Quantum free energy of a tilted Mexican hat at T = 1

With ħ and Boltzmann's constant 1, H = (p_x² + p_y²)/2 + V on the whole plane, and V = −(1/2)x² + (1/4)x − (1/2)y² + (1/4)(x² + y²)². Bound F = −T ln Z, where Z = tr e^(−H/T).

Bounds are rounded outwards (lower ones down, upper ones up), and the gaps between them come from the printed numbers, unless stated otherwise.

Expanded, V = (1/4)x⁴ + (1/2)x²y² + (1/4)y⁴ − (1/2)x² − (1/2)y² + (1/4)x.

Take a Gaussian state centred at (−1/6, 0) with covariances [2/3, 0; 0, 2/3] in position and [6/5, 0; 0, 6/5] in momentum. By Wick, ⟨x⁴⟩ ≈ 1.4452, ⟨x²y²⟩ ≈ 0.4630, ⟨y⁴⟩ ≈ 1.3333, ⟨x²⟩ ≈ 0.6944 and ⟨y²⟩ ≈ 0.66667, so ⟨H⟩ ≈ 1.2000 + 0.3613 + 0.2315 + 0.3333 − 0.3472 − 0.3333 − 0.0417 ≈ 1.4039. The covariances' product has eigenvalues (n + ½)² = 4/5, 4/5, and those Bose occupations give the entropy S = Σ[(n + 1)ln(n + 1) − n ln n] ≈ 1.6611. Any state has ⟨H⟩ − TS ≥ F (Gibbs–Bogoliubov), so F ≤ −0.2572.

Oscillator states |n,m⟩ of frequencies 4/3 and 4/3 about (−1/6, 0) have ⟨H⟩ ≈ 0.21094n² + 0.28125nm + 0.21094m² + 0.67448n + 0.65365m + 0.53839, whose lowest values are 0.538, 1.403, 1.424, 2.570, 2.689, 2.731. By Peierls's inequality their Boltzmann factors sum to at most Z, so all those with n, m ≤ 17 together give F ≤ −0.2972.

From below, V = (1/2)x² + (1/2)y² + (1/4)x − 1 + P with P = (1/4)(x² + y² − 2)² ≥ 0. Dropping P lowers every level, and leaves a harmonic well with floor −33/32 at (−1/4, 0) and ω² = 1, 1. The floor plus Σ T ln(2 sinh(ω/2T)), about −1.0313 + 0.0413 + 0.0413, gives F ≥ −0.9487.

Golden–Thompson, tr e^(A+B) ≤ tr e^A e^B, puts F above its classical value: Z ≤ (T/2π) ∫e^(−V/T). The first factor is 0.159155, and interval arithmetic puts the integral at most 11.1423, so F ≥ −0.5729.

Jensen's inequality for paths about their centroid (Feynman–Hibbs) smears V with variance 1/(12T) = 1/12 into (1/4)x⁴ + (1/2)x²y² + (1/4)y⁴ − (1/3)x² − (1/3)y² + (1/4)x − 5/72. The same formula then bounds Z from below, with an integral of at least 9.2904, so F ≤ −0.3911.

Another split, picked for its gap in a larger basis, is V = 3x² + 3y² + (1/4)x − 49/4 + P with P = (1/4)(x² + y² − 7)². Now keep P, and let Π project on the harmonic well's states of few quanta. The levels of ΠHΠ bound F from above. Replacing P by the smaller PΠ(ΠPΠ)⁻¹ΠP (Bazley–Fox) bounds it from below, and changes only finitely many harmonic levels, so the rest sum exactly. Gaps are relative to the estimated mean energy above V's minimum, Δ ≈ 1.83.
quanta | states | F ≥ | F ≤ | gap/Δ | time
1 | 3 | −6.178 | 0.613 | 371% | <0.01 s
2 | 6 | −4.134 | 0.165 | 235% | <0.01 s
4 | 15 | −0.951 | −0.267 | 37% | <0.01 s
6 | 28 | −0.415 | −0.384 | 1.7% | <0.01 s
8 | 45 | −0.39883 | −0.39801 | 0.045% | 0.01 s
12 | 91 | −0.398594 | −0.398582 | 0.00066% | 0.03 s
16 | 153 | −0.3985916 | −0.3985914 | 1.1×10⁻⁵% | 0.05 s
With 28 states the first levels lie in [0.4224, 0.4228], [1.33, 1.35], [1.35, 1.37], [2.495, 2.503], [2.495, 2.503], [2.83, 2.86]. With the first split, 45 states would leave an unrounded gap of 0.78% of Δ. That split's harmonic bound beats the first row's lower bound.

These are the bounds on F over a range of temperatures, with each simple method's parameters chosen anew.
T | harmonic: F ≥ | classical: F ≥ | 153 states | Gaussian: F ≤ | Peierls: F ≤ | Hibbs: F ≤
2 | −3.483 | −2.753 | [−2.627, −2.626] | −2.370 | −2.461 | −2.624
1 | −0.949 | −0.573 | [−0.399, −0.398] | −0.257 | −0.297 | −0.391
1/2 | −0.136 | 0.030 | [0.269, 0.270] | 0.349 | 0.340 | 0.297
1/4 | 0.059 | 0.080 | [0.410, 0.411] | 0.463 | 0.462 | 0.496